A particle in a convex hexagon

The vertices are A(0, 0), B(1, 0), C(9, 4), D(10, 6), E(7, 7) and F(2, 5). Bound the lowest eigenvalue λ of the continuum −∇² with hard walls.

Bounds are rounded outwards (lower ones down, upper ones up), and mean energies are rounded up. Gaps and errors come from the printed bounds.

Each side has a linear function d that vanishes on it, and a point's distance from it is d/|∇d|.

side | function | length | value at (5, 4) | length/distance
AB | d₁ = y | 1 | 4 | 1/4
BC | d₂ = 2y + 1 − x | 4√5 | 4 | 5
CD | d₃ = y + 14 − 2x | √5 | 8 | 5/8
DE | d₄ = 28 − x − 3y | √10 | 11 | 10/11
EF | d₅ = 2x + 21 − 5y | √29 | 11 | 29/11
FA | d₆ = 5x − 2y | √29 | 17 | 29/17

The area is S = 33.5, the perimeter P = 26.113, and the last column adds up to Q = 11.126. As 21d₂ + 8d₅ + d₆ = 189, the inradius is R ≤ 189/(21√5 + 8√29 + √29) ≤ 1.981. With j = 2.4048255… the first zero of J₀, the classical inequalities for convex regions give:

name | inequality | bound
Hersch | λ ≥ (π/2R)² | 0.6287
Makai | λ ≥ (πP/4S)² | 0.3748
Faber–Krahn | λ ≥ πj²/S | 0.5423
Pólya–Szegő | λ ≤ j²Q/2S | 0.9604
Pólya | λ ≤ (πP/2S)² | 1.500

Next, |∇ψ|² = (1/10)(∂xψ − 3∂yψ)² + (1/10)(3∂xψ + ∂yψ)². The longest chords in these directions are (9/7)×(1, −3) (between F and (23/7, 8/7)) and (38/13)×(3, 1) (between D and (16/13, 40/13)). On a chord t×v, the squared derivative along v costs at least π²/t², so λ ≥ π²(49/810 + 169/14440) ≥ 0.7125.

Barta's bound is the infimum of −∇²φ/φ for a positive φ. With φ = d₁^0.1 d₂^0.9 d₃^0.1 d₄^0.3 d₅^0.8 d₆^0.3 that ratio is

0.09/d₁² + 0.45/d₂² + 0.45/d₃² + 2.1/d₄² + 4.64/d₅² + 6.09/d₆² − 0.36/(d₁d₂) − 0.02/(d₁d₃) + 0.18/(d₁d₄) + 0.8/(d₁d₅) + 0.12/(d₁d₆) − 0.72/(d₂d₃) + 2.7/(d₂d₄) + 17.28/(d₂d₅) + 4.86/(d₂d₆) + 0.06/(d₃d₄) + 1.44/(d₃d₅) + 0.72/(d₃d₆) − 6.24/(d₄d₅) − 0.18/(d₄d₆) − 9.6/(d₅d₆).

Exact Bernstein coefficients on 26 triangles show it to be at least 0.519. At (4.2, 4), where d = (4, 4.8, 9.6, 11.8, 9.4, 13), it is 0.5210. This bound is below Hersch's.

Crouzeix–Raviart elements prove λ₂ ≥ 1.25, so Temple's bound is mean − variance/(1.25 − mean). The trial states are d₁d₂d₃d₄d₅d₆ times a polynomial. The mean energy and variance below belong to the polynomial that is best for Temple, and Rayleigh's upper bound has its own.

degree | terms | mean | variance | Temple | Rayleigh | gap/Rayleigh | time
0 | 1 | 0.8618 | 0.19473 | 0.3601 | 0.8618 | 58% | 8 ms
1 | 3 | 0.8445 | 0.16179 | 0.4455 | 0.8432 | 47% | 10 ms
2 | 6 | 0.84642 | 0.0754 | 0.6595 | 0.8327 | 21% | 10 ms
4 | 15 | 0.8479 | 0.0558 | 0.7091 | 0.8301 | 15% | 20 ms
6 | 28 | 0.8470 | 0.04301 | 0.7402 | 0.8287 | 11% | 40 ms
8 | 45 | 0.8467 | 0.0356 | 0.7584 | 0.82837 | 8.4% | 40 ms

Lehmann–Goerisch with 891 quintic finite-element functions gives 0.8280683 ≤ λ ≤ 0.8280703. Measured from the latter, Temple's error at degree 8 is about 230 times Rayleigh's. At B, with 153.4°, ψ grows as r^1.17, but these polynomials as r².